Raising a lower bound with cutting planes, one fixed square at a time: 4 electrons in 4 orbitals of glycolic acid with its C3–O5 bond stretched to 2.20 Å

Glycolic acid (C₂H₄O₃, SMILES OCC(=O)O, with its heavy atoms numbered from the left), with its C3–O5 bond stretched from 1.33 to 2.20 Å. Bond lengths in Å: C3–O4 1.20. We keep 4 electrons in 4 localized RHF/6-31G* orbitals, and freeze the other 36. Filled in the mean field: 1 = σ(C3–O5), 2 = π(C3–O4). Empty: 3 = π*(C3–O4), 4 = σ*(O4–C3–O5).

Let a_p and b_p remove an up and a down electron from orbital p, and E_pq = a_p†a_q + b_p†b_q. Then H = Σ h_pq E_pq + ½ Σ (pq|rs) (E_pq E_rs − δ_qr E_ps) is defined by these rounded integrals, with h_pq = h_qp and (pq|rs) = (qp|rs) = (rs|pq). Any others are set to zero. That can drop small repulsion integrals, apart from their mean field, which we add to h. With that and the rounding, this H is only a model of the active space. Energies are in millihartree.
h11 = −1560, h22 = −1749, h33 = −1358, h44 = −1401, h14 = 94, h23 = 15
(11|11) = 556, (11|22) = 261, (11|33) = 320, (11|44) = 466, (22|22) = 619, (22|33) = 516, (22|44) = 391, (33|33) = 559, (33|44) = 448, (44|44) = 516
(12|12) = 3, (13|13) = 11, (14|14) = 160, (23|23) = 144, (24|24) = 9, (34|34) = 22
(11|14) = 83, (11|23) = 49, (22|14) = −91, (22|23) = −107, (33|14) = −118, (33|23) = 20, (44|14) = −37, (44|23) = 41
(12|13) = 5, (12|24) = −4, (12|34) = −7, (13|24) = −6, (13|34) = −14, (14|23) = −24, (24|34) = 7

E₀ is the lowest energy of this finite-basis H for 4 electrons with total spin 0. ⟨H⟩ is linear in the moments γ_pq = ⟨E_pq⟩ and Γ(pq|rs) = ⟨E_pq E_rs⟩ − δ_qr γ_ps, the spin-free one- and two-electron reduced density matrices (RDMs). As H is real, we can take the state to be real, with γ_pq = γ_qp and Γ(pq|rs) = Γ(rs|pq) = Γ(qp|sr). Minimizing ⟨H⟩ over all values of the moments that meet a chosen set of necessary conditions is a semidefinite program, and gives a lower bound (the variational 2-RDM method, or bootstrap).

Our operators are the excitations E_pq, the triplet excitations M_pq = √6 b_p†a_q, the singlet pairs S_pq = b_q a_p + b_p a_q, the triplet pairs T_pq = √6 a_q a_p, the hole pairs S† and T†, and c_p = √2 a_p and c†. The square roots only clear fractions. Averaging a state over all directions of its spin leaves γ and Γ unchanged, so we always do so, for trial states too. Then γ and Γ determine the averages of our operators' products. Normal ordering gives
⟨E_pq†E_rs⟩ = δ_pr γ_qs + Γ(qp|rs)
⟨M_pq†M_rs⟩ = 3δ_pr γ_qs − Γ(qp|rs) − 2Γ(qs|rp)
⟨S_pq†S_rs⟩ = Γ(pr|qs) + Γ(ps|qr)
For holes, add 2δ_pq w_rs + 2δ_rs w_pq − δ_ps w_rq − δ_rq w_ps to each Γ(pq|rs), where w = δ − γ.

The N-representability conditions that we impose are:
- Sum rules, two for the number of electrons and one for the total spin: Σ γ_pp = 4, Σ_r Γ(pq|rr) = 3γ_pq and Σ_r Γ(pr|rq) = 0.
- Box bounds: 0 ≤ γ_pp ≤ 2, 0 ≤ Γ(pp|qq) ≤ 4, and any other γ is within ±1 and Γ within ±2.
- ⟨A†A⟩ ≥ 0 for each single operator A above.
- The square O†O has ⟨O†O⟩ ≥ 0 for every real combination O of the operators in a chosen basis, so that their moment matrix ⟨A†B⟩ is positive semidefinite. It has a block for each type of operator, and the constant 1 counts as type E. Complete blocks give the P (S, T), Q (S†, T†) and G (E, M) conditions.

This H is small enough to diagonalize, so we do that first. To make a trial state, we take the main kets of the exact lowest state, and optimize and round their amplitudes. This trial state, which we don't normalize, gives an upper bound. In its kets, pq creates the singlet pair a_p†b_q† + a_q†b_p†, and pp creates a_p†b_p†.
ψ = 200|11 22⟩ − 42|22 44⟩ − 31|11 33⟩ − 9|14 22⟩ + 7|11 23⟩ + 7|33 44⟩ − 4|12 34⟩ − 2|23 44⟩
Its energy is U ≈ −4461.920, and its correlation energy, counted from its first ket, is 57. The orbitals hold 1.91, 1.95, 0.05 and 0.09 electrons. By the gap we mean U minus the lower bound, and by a gain or loss a rise or fall of the lower bound. We also solve with complete blocks beforehand, and use that bound and E₀ to judge our progress and decide when to stop.

We start with the operators that come nearest to annihilating ψ, those whose ⟨A†A⟩ in ψ is under 0.3 times its average over all states with this number and spin:
Block E: all but the constant, E11, E22, E31, E32, E41 and E42
Block M: all but M31, M32, M41 and M42
Block S: all but S11, S12 and S22
Block S†: all but S33†, S34† and S44†
Block T: all but T12
Block T†: all but T34†
Block c: c3, c4
Block c†: c1†, c2†
The bound is then −5177.

Instead of enlarging the basis, we now add cutting planes: single conditions ⟨O†O⟩ ≥ 0, in which O has up to 5 terms with fixed coefficients. The most violated cut on a few operators is the lowest eigenvector of their moment matrix at the minimizer. We also try 1 − θ times that matrix plus θ times the trial state's, which favours an O that nearly annihilates ψ. The eigenvectors are scaled and rounded to integers.

If the square averages to −v at the minimizer and to s in ψ, then moving the minimizer a fraction v/(v + s) of the way to ψ satisfies the cut. So its gain has the ceiling gap × v/(v + s). At each step we search all the operators, in the basis or not, for small sets that give a violated cut, and shortlist up to ten by cheap estimates that use ψ. We make their cuts for θ = 0, 0.5, 0.8 and 0.95, and discard any that the minimizer satisfies. We try the rest by solving again, and keep the best. Those that we show or work through are picked afterwards: the winner, and a random sample that favours cuts from the same set. Choices are made before rounding, and ties or very near ties are broken arbitrarily. Gains, losses and computed bounds follow from the rounded gaps, so a very small gain or loss shows as zero. Moments, matrix entries, weights and other diagnostics are each rounded from unrounded values, so they can disagree in the last digits, or show as zero when small. Numbers are computed in floating point unless they are called proved. Proved bounds are rounded outwards, and the windows between them come from the printed numbers, as do percentages. By the minimizer we mean the optimal moments, taken near their analytic centre if they aren't unique.

The dual solution is a certificate: it writes ⟨H⟩ as the bound plus nonnegative terms, such as weighted squares. A term's slack is its value in ψ, so the slacks add up to the gap and show where the bound, or ψ, falls short. In a tight certificate, an operator's square can therefore have a large weight only if the operator nearly annihilates ψ. A certificate's split into squares isn't unique, so squares that we quote in different places can come from different splits.

Step 1. The gap is 715. We try 21 cuts, and show 7.
Terms with most slack, taking at most one from each block: 160(2 + Γ(14|14)) has 256; 144(2 + Γ(23|23)) has 245; 48(2 − Γ(14|23)) has 94.
The minimizer has Γ(14|14) = −2 (−0.40 in ψ; coefficient 160 in ⟨H⟩, counting every term with this moment). For A = M14 and B = M41,
⟨A†A⟩ = 3γ44 − 2Γ(11|44) − Γ(14|41) = 0
⟨A†B⟩ = −3Γ(14|14) = 6, ⟨B†B⟩ = 3γ11 − 2Γ(11|44) − Γ(14|41) = 6
In ψ, these entries are 0.256; 1.20, 5.72.
θ | O | ⟨O†O⟩ | in ψ | ceiling | gain
0 | 2A − B | −18 | 1.9 | 647 | 240
0.8 | 3A − B | −30 | 0.8 | 696 | 267
0.95 | 4A − B | −42 | 0.2 | 712 | 280
0 | M13 − M24 − M31 + M42 | −36 | 11 | 548 | 58
0.8 | 2 S33 + 2 S44 + S11 + S22 | −56 | 3.1 | 677 | 69
0.5 | 2 S11† + 2 S22† + S33† + S44† | −56 | 3.1 | 677 | 69
0.95 | 4 S11† + S44† | −28 | 0.1 | 712 | 280
We keep the square of 4 M14 − M41. To see why M14 and M41 go together, note that M14|22 44⟩ = −M41|11 22⟩. These kets have amplitudes −42 and 200 in ψ, so they cancel in M14 − 0.21 M41. Its square averages to 0.0024 in ψ, against 0.26 for M14 alone.

Step 2. The gap is 435. We try 24 cuts, and show 6.
Terms with most slack: 144(2 + Γ(23|23)) has 245; 48(2 − Γ(14|23)) has 94.
The minimizer has Γ(23|23) = −2 (−0.30 in ψ; coefficient 144 in ⟨H⟩). For A = S22† and B = S33†,
⟨A†A⟩ = 4 − 4γ22 + 2Γ(22|22) = 0
⟨A†B⟩ = 2Γ(23|23) = −4, ⟨B†B⟩ = 4 − 4γ33 + 2Γ(33|33) = 4
In ψ, these entries are 0.094; −0.60, 3.89.
θ | O | ⟨O†O⟩ | in ψ | ceiling | gain
0 | 2A + B | −12 | 1.9 | 376 | 216
0.8 | 3A + B | −20 | 1.1 | 412 | 240
0.95 | 5A + B | −36 | 0.2 | 433 | 209
0.8 | 2 M13 − 2 M24 − M31 + M42 | −84 | 10 | 389 | 69
0.95 | 5 M23 − M32 | −54 | 0.4 | 432 | 111
0.8 | 3 S33 + 2 S44 + S11 + S22 | −58 | 2.4 | 418 | 55
We keep the square of 3 S22† + S33†. Note that S22†|11 33⟩ = S33†|11 22⟩. These kets have amplitudes −31 and 200 in ψ, so they cancel in S22† + 0.15 S33†. Its square averages to 0.00048 in ψ, against 0.094 for S22† alone.

Step 3. The gap is 195.1. We try 21 cuts, and show 7.
Slack in each block or other part of the certificate, leaving out any that rounds to zero: box bounds 163, single operators 3, E 2, M 6, cuts 14, S 2, S† 3, T 1, T† 1.
The minimizer has Γ(13|24) = 2 (0.04 in ψ; coefficient −12 in ⟨H⟩) and Γ(14|23) = 2 (0.04 in ψ; coefficient −48 in ⟨H⟩). For A = S12† and B = S34†,
⟨A†A⟩ = 2 − γ11 − γ22 + Γ(11|22) + Γ(12|21) = 0
⟨A†B⟩ = Γ(13|24) + Γ(14|23) = 4, ⟨B†B⟩ = 2 − γ33 − γ44 + Γ(33|44) + Γ(34|43) = 2
In ψ, these entries are 0.005; 0.08, 1.86.
θ | O | ⟨O†O⟩ | in ψ | ceiling | gain
0 | A − B | −6.0 | 1.7 | 152 | 36.0
0.5 | 2A − B | −14 | 1.6 | 175 | 42.0
0.95 | 6A − B | −46 | 1.1 | 191 | 46.0
0.5 | M13 − M24 − M31 | −18 | 5.4 | 150 | 33.0
0.95 | 12 M13 − M31 + M42 | −276 | 10 | 188 | 42.2
0.8 | 4 M13 + M42 | −42 | 4.8 | 175 | 78.0
0.5 | 2 S34 − S12 | −14 | 1.6 | 175 | 42.0
We keep the square of 4 M13 + M42. Since M13 takes an electron from the nearly empty π*(C3–O4), it nearly annihilates ψ, and its square averages to only 0.010 there.

Step 4. The gap is 117.1. We try 30 cuts, and show 7.
Slack by part: box bounds 69, single operators 2, E 2, M 8, cuts 29, S 2, S† 3, T 1, T† 1.
Terms with most slack: 12(2 + Γ(13|24)) has 24; 11(2 + Γ(13|13)) has 22; 9.0(2 + Γ(24|24)) has 18.
The minimizer has Γ(13|24) = −2 (0.04 in ψ; coefficient −12 in ⟨H⟩) and Γ(13|13) = −2 (0.00 in ψ; coefficient 11 in ⟨H⟩). For A = E13, B = E24, C = E31 and D = E42,
⟨A†A⟩ = γ33 + Γ(13|31) = 0
⟨A†B⟩ = Γ(13|42) = 0, ⟨B†B⟩ = γ44 + Γ(24|42) = 0
⟨A†C⟩ = Γ(13|13) = −2, ⟨B†C⟩ = Γ(13|24) = −2, ⟨C†C⟩ = γ11 + Γ(13|31) = 2
⟨A†D⟩ = Γ(13|24) = −2, ⟨B†D⟩ = Γ(24|24) = −2, ⟨C†D⟩ = Γ(13|42) = 0, ⟨D†D⟩ = γ22 + Γ(24|42) = 2
In ψ, these entries are 0.003; 0, 0.003; 0, 0.038, 1.863; 0.038, 0, 0, 1.86.
θ | O | ⟨O†O⟩ | in ψ | ceiling | gain
0 | A + B + C + D | −12 | 3.9 | 88 | 36.0
0.5 | 2A + 2B + C + D | −28 | 4.1 | 102 | 42.0
0.95 | 8A + 8B + C + D | −124 | 5.3 | 112 | 46.5
0.8 | 2 E13 + 2 E24 + E42 | −14 | 2.0 | 102 | 31.5
0.5 | 2 E13 + E42 | −6.0 | 2.0 | 88 | 18.0
0.95 | 13 M24 − M42 | −150 | 7.2 | 112 | 17.3
0 | 2 S33 + 2 S44 + S11 + S22 | −29 | 3.1 | 106 | 32.3
We keep the square of 8 E13 + 8 E24 + E31 + E42. Since E24 puts an electron into the nearly full π(C3–O4), it nearly annihilates ψ, and its square averages to only 0.0032 there.

Step 5. The gap is 70.6. We try 29 cuts, and show 7.
Terms with most slack: the square of M13 + 0.25 M42 with weight 48 has 14; the square of S22† + 0.33 S33† with weight 108 has 13; 5.0(2 + Γ(13|13)) has 10.
The minimizer has Γ(13|13) = −2 (0.00 in ψ; coefficient 11 in ⟨H⟩) and Γ(24|24) = −2 (0.00 in ψ; coefficient 9 in ⟨H⟩). For A = S33, B = S44, C = S11 and D = S22,
⟨A†A⟩ = 2Γ(33|33) = 0
⟨A†B⟩ = 2Γ(34|34) = 0, ⟨B†B⟩ = 2Γ(44|44) = 0
⟨A†C⟩ = 2Γ(13|13) = −4, ⟨B†C⟩ = 2Γ(14|14) = −0.5, ⟨C†C⟩ = 2Γ(11|11) = 4
⟨A†D⟩ = 2Γ(23|23) = −0.67, ⟨B†D⟩ = 2Γ(24|24) = −4, ⟨C†D⟩ = 2Γ(12|12) = 0, ⟨D†D⟩ = 2Γ(22|22) = 4
In ψ, these entries are 0.09; 0, 0.17; 0, −0.80, 3.81; −0.60, 0, 0, 3.89.
θ | O | ⟨O†O⟩ | in ψ | ceiling | gain
0 | 2A + 2B + C + D | −29 | 3.1 | 64 | 10.8
0.8 | 3A + 3B + C + D | −47 | 1.6 | 68 | 11.8
0.95 | 4A + 4B + C + D | −65 | 0.7 | 70 | 12.4
0 | E13 − E24 − E42 | −5.7 | 1.8 | 54 | 2.8
0.5 | 2 E24 − E31 + E42 | −11 | 3.6 | 53 | 2.8
0.5 | 2 S33 + S11 | −12 | 4.2 | 52 | 7.5
0 | 2 S11† + 2 S22† + S33† + S44† | −29 | 3.1 | 64 | 10.8
We keep the square of 4 S33 + 4 S44 + S11 + S22. Note that S33|11 33⟩ = S22|11 22⟩. These kets have amplitudes −31 and 200 in ψ, so they cancel in S33 + 0.15 S22. Its square averages to 0.00048 in ψ, against 0.094 for S33 alone.

Step 6. The gap is 58.2. We try 20 cuts, and show 6.
The minimizer has Γ(13|13) = −1.92 (0.00 in ψ; coefficient 11 in ⟨H⟩) and γ23 = −1 (0.06 in ψ; coefficient 30 in ⟨H⟩). For A = S11†, B = S23† and C = S33†,
⟨A†A⟩ = 4 − 4γ11 + 2Γ(11|11) = 0
⟨A†B⟩ = 2Γ(12|13) = 0, ⟨B†B⟩ = 2 − γ22 − γ33 + Γ(22|33) + Γ(23|32) = 0
⟨A†C⟩ = 2Γ(13|13) = −3.83, ⟨B†C⟩ = −2γ23 + 2Γ(23|33) = 2, ⟨C†C⟩ = 4 − 4γ33 + 2Γ(33|33) = 4
In ψ, these entries are 0.17; 0, 0.01; 0, −0.13, 3.89.
θ | O | ⟨O†O⟩ | in ψ | ceiling | gain
0 | 3A − 2B + 2C | −46 | 18 | 42 | 3.9
0.5 | 2A − B + C | −15 | 4.8 | 44 | 3.9
0.8 | 3A − 3B + C | −31 | 6.3 | 48 | 5.2
0.8 | 4 E24 − E42 | −14 | 1.9 | 51 | 3.5
0 | 2 M13 − M31 | −17 | 5.6 | 44 | 2.9
0 | 2 S44 − S22 | −12 | 4.6 | 42 | 3.0
We keep the square of 3 S11† − 3 S23† + S33†.

Step 7. The gap is 53.0. We try 14 cuts, and show 5.
The minimizer has Γ(11|14) = 1 (−0.08 in ψ; coefficient 166 in ⟨H⟩) and γ14 = 1 (−0.07 in ψ; coefficient 188 in ⟨H⟩). For A = M11, B = M44 and C = M41,
⟨A†A⟩ = 3γ11 − 3Γ(11|11) = 0
⟨A†B⟩ = −Γ(11|44) − 2Γ(14|41) = 0, ⟨B†B⟩ = 3γ44 − 3Γ(44|44) = 0
⟨A†C⟩ = −3Γ(11|14) = −3, ⟨B†C⟩ = 3γ14 − 3Γ(14|44) = 3, ⟨C†C⟩ = 3γ11 − 2Γ(11|44) − Γ(14|41) = 6
In ψ, these entries are 0.016; −0.01, 0.02; 0.25, −0.25, 5.72.
θ | O | ⟨O†O⟩ | in ψ | ceiling | gain
0 | 3A − 3B + 2C | −48 | 29 | 33 | 1.3
0.5 | 2A − 2B + C | −18 | 7.9 | 37 | 1.5
0.8 | 5A − 5B + C | −54 | 12 | 43 | 1.8
0 | 2 E14 − 1 | −3.0 | 1.6 | 35 | 1.5
0 | 2 M44 − M41 | −6.0 | 6.8 | 24.8 | 1.0
We keep the square of 5 M11 − 5 M44 + M41.

Step 8. The gap is 51.2. We try 20 cuts, and show 7.
Slack by part: E 4, cuts 33, M 8, S 1, S† 3, T 1, T† 1.
Terms with most slack: the square of M13 + 0.25 M42 with weight 48 has 14; the square of S22† + 0.33 S33† with weight 106 has 13; the square of M43 + 0.69 M13 + 0.62 M21 − 0.21 M12 + … with weight 24 has 5.
The minimizer has Γ(14|23) = 0.46 (0.04 in ψ; coefficient −48 in ⟨H⟩). For A = E23 and B = E41,
⟨A†A⟩ = γ33 + Γ(23|32) = 0
⟨A†B⟩ = Γ(14|23) = 0.46, ⟨B†B⟩ = γ11 + Γ(14|41) = 2
In ψ, these entries are 0.053; 0.04, 1.91.
θ | O | ⟨O†O⟩ | in ψ | ceiling | gain
0 | 4A − B | −1.7 | 2.4 | 21.2 | 5.0
0.5 | 6A − B | −3.5 | 3.3 | 26.4 | 7.0
0.8 | 10A − B | −7.2 | 6.4 | 27.1 | 1.6
0.5 | 4 E23 − 2 E14 + E32 | −2.5 | 0.90 | 38 | 14.8
0 | 3 E14 − 3 E23 − E32 + E41 | −5.0 | 0.86 | 44 | 10.0
0.8 | 12 E23 + 2 E32 − E41 | −17 | 1.9 | 46 | 5.3
0 | 5 M23 − M32 | −4.0 | 0.37 | 47 | 0.5
We keep the square of 4 E23 − 2 E14 + E32. Note that E23|11 33⟩ = E32|11 22⟩. These kets have amplitudes −31 and 200 in ψ, so they cancel in E23 + 0.15 E32. Its square averages to 0.0060 in ψ, against 0.053 for E23 alone.

Step 9. The gap is 36.4. We try 16 cuts, and show 6.
Slack by part: single operators 0.1, E 1.2, cuts 23.8, M 9.1, S 0.1, S† 2.1.
The minimizer has Γ(11|11) = 1.77 (1.91 in ψ) and Γ(14|14) = −0.52 (−0.40 in ψ; coefficient 160 in ⟨H⟩). For A = S11† and B = S44†,
⟨A†A⟩ = 4 − 4γ11 + 2Γ(11|11) = 0.147
⟨A†B⟩ = 2Γ(14|14) = −1.03, ⟨B†B⟩ = 4 − 4γ44 + 2Γ(44|44) = 3.66
In ψ, these entries are 0.169; −0.802, 3.81.
θ | O | ⟨O†O⟩ | in ψ | ceiling | gain
0 | 4A + B | −2.2 | 0.10 | 35 | 0.2
0.8 | 9A + 2B | −11 | <0.1 | 36 | 2.0
0 | 2 E14 − 2 E23 − E32 + E41 | −2.9 | 1.5 | 24.0 | 0.1
0.8 | 13 E14 + 3 E41 − E32 | −10 | 2.6 | 28.9 | 0.1
0 | 3 S11† + 2 S14† + S44† | −3.7 | 0.80 | 30 | 0.2
0 | 5 S22† + S33† | −1.6 | 0.21 | 32 | 0.9
We keep the square of 9 S11† + 2 S44†. Note that S11†|22 44⟩ = S44†|11 22⟩. These kets have amplitudes −42 and 200 in ψ, so they cancel in S11† + 0.21 S44†. Its square averages to 0.0001 in ψ, against 0.17 for S11† alone.

Step 10. The gap is 34.4. We try 22 cuts, and show 7.
Terms with most slack: the square of S22† + 0.33 S33† with weight 65 has 8; the square of M13 + 0.25 M42 with weight 24 has 7.
The minimizer has γ22 = 1.979 (1.949 in ψ) and Γ(23|23) = −0.35 (−0.30 in ψ; coefficient 144 in ⟨H⟩). For A = S22† and B = S33†,
⟨A†A⟩ = 4 − 4γ22 + 2Γ(22|22) = 0.03
⟨A†B⟩ = 2Γ(23|23) = −0.70, ⟨B†B⟩ = 4 − 4γ33 + 2Γ(33|33) = 3.92
In ψ, these entries are 0.0937; −0.6026, 3.89.
θ | O | ⟨O†O⟩ | in ψ | ceiling | gain
0 | 5A + B | −2.3 | 0.21 | 32 | 3.9
0.5 | 6A + B | −3.4 | 0.03 | 34 | 3.0
0.95 | 13A + 2B | −16 | 0.1 | 34 | 2.6
0 | 3 M23 − 2 M14 − M32 + M41 | −7.8 | 3.0 | 24.8 | 0.3
0.5 | 7 M24 + M42 | −12 | 6.1 | 22.8 | 0.0
0.5 | 5 S34 − S12 | −3.5 | 1.2 | 25.6 | 0.4
0.8 | 9 S12† − S34† | −7.7 | 0.91 | 31 | 0.4
We keep the square of 5 S22† + S33†.

Step 11. The gap is 30.5. We try 19 cuts, and show 5.
The minimizer has Γ(14|23) = 0.94 (0.04 in ψ; coefficient −48 in ⟨H⟩). For A = E14, B = E23, C = E32 and D = E41,
⟨A†A⟩ = γ44 + Γ(14|41) = 0.285
⟨A†B⟩ = Γ(14|32) = −0.095, ⟨B†B⟩ = γ33 + Γ(23|32) = 0.19
⟨A†C⟩ = Γ(14|23) = 0.94, ⟨B†C⟩ = Γ(23|23) = −0.47, ⟨C†C⟩ = γ22 + Γ(23|32) = 1.85
⟨A†D⟩ = Γ(14|14) = −0.73, ⟨B†D⟩ = Γ(14|23) = 0.94, ⟨C†D⟩ = Γ(14|32) = −0.09, ⟨D†D⟩ = γ11 + Γ(14|41) = 1.73
In ψ, these entries are 0.0927; −0.0194, 0.0525; 0.04, −0.3013, 1.95; −0.401, 0.04, −0.019, 1.913.
θ | O | ⟨O†O⟩ | in ψ | ceiling | gain
0 | 2A − 2B − C + D | −5.9 | 1.5 | 24.3 | 5.9
0.8 | 3A − 3B − C + D | −8.7 | 0.86 | 27.8 | 8.4
0.95 | 9B − 8A + 2C − 2D | −42 | 2.2 | 29.0 | 9.9
0 | 3 E14 − 3 E23 − 2 E32 + 2 E41 − E22 | −19 | 14 | 17.6 | 0.0
0 | 3 S11† − 3 S22† + 2 S44† | −14 | 8.0 | 19.4 | 0.0
We keep the square of 9 E23 − 8 E14 + 2 E32 − 2 E41.

Steps 12 to 16, showing only what we keep:
step | gap | θ | O | ⟨O†O⟩ | in ψ | ceiling | gain
12 | 20.64 | 0.5 | 3 M14 − 3 M23 + M32 − M41 | −27 | 1.9 | 19.3 | 7.24
13 | 13.40 | 0.5 | 6 S33 + S22 | −1.1 | 0.03 | 13.0 | 0.70
14 | 12.70 | 0.8 | 4 S44 + S11 | −0.70 | 0.10 | 11.1 | 0.54
15 | 12.16 | 0.95 | 11 S11† + 8 S14† + 2 S44† | −17 | 0.1 | 12.1 | 0.50
16 | 11.66 | 0.5 | 16 S14 + S11 | −3.0 | 0.66 | 9.6 | 1.07

With 16 cuts, the bound is −4472.51 and the gap is 10.59. We stop here, because our limited search finds no candidate that gains much, though a wider one might. These are the cuts' weights in the final certificate, and what each is now worth:
step | gain when added | weight now | loss if removed now
1 | 280 | 0 | 0.00
2 | 240 | 0 | 0.00
3 | 78.0 | 0 | 0.00
4 | 46.5 | 0 | 0.00
5 | 12.4 | 0.56 | 9.62
6 | 5.2 | 0.17 | 5.09
7 | 1.8 | 0 | 0.00
8 | 14.8 | 0 | 0.00
9 | 2.0 | 1.1 | 1.84
10 | 3.9 | 2.8 | 3.70
11 | 9.9 | 0.62 | 15.37
12 | 7.24 | 0.50 | 8.67
13 | 0.70 | 2.0 | 1.43
14 | 0.54 | 0.026 | 0.00
15 | 0.50 | 0.51 | 1.57
16 | 1.07 | 0.48 | 1.07
Putting the cuts' terms into the basis instead (11 more operators), so that the solver can choose the coefficients, leaves a gap of 4.92.

For comparison, we can always take the most violated cut that we find, with θ = 0. To offset the factors √6, we divide the violations in blocks M, T and T† by 3 before comparing them. That gives these cuts and gaps: S11 + S22 + S33 + S44 → 657; 2 S44 + S11 − S22 − S33 → 427; 2 S33 − S11 + S22 → 351; 2 E14 − E11 − E23 − E32 + E41 → 344; 2 S44 + S11 + S22 → 328; S12 − S34 → 291.6; 2 E14 + E22 − E23 − E32 + E41 → 248.4; 2 E23 − E11 + E32 → 240.8; 2 S33 + S22 → 213.6; 2 S44 + S11 + S33 → 170.9. After as many cuts, the search above had 30.5.

Completing every block, which gives all of P, Q and G, would leave a gap of 1.500. Adding the T1 and T2 conditions as well, ⟨O†O + OO†⟩ ≥ 0 for every cubic O, would leave 0.166.

The sum-of-squares certificate for the conditions that we chose, rounded to rational numbers and verified in exact arithmetic, proves E₀ ≥ −4472.52.

With the trial state, we have proved −4472.52 ≤ E₀ ≤ −4461.92, a window of 10.60, or 19% of ψ's correlation energy. Our earlier diagonalization gave E₀ ≈ −4462.06, so the lower bound is off by 10.46 and the upper by 0.14.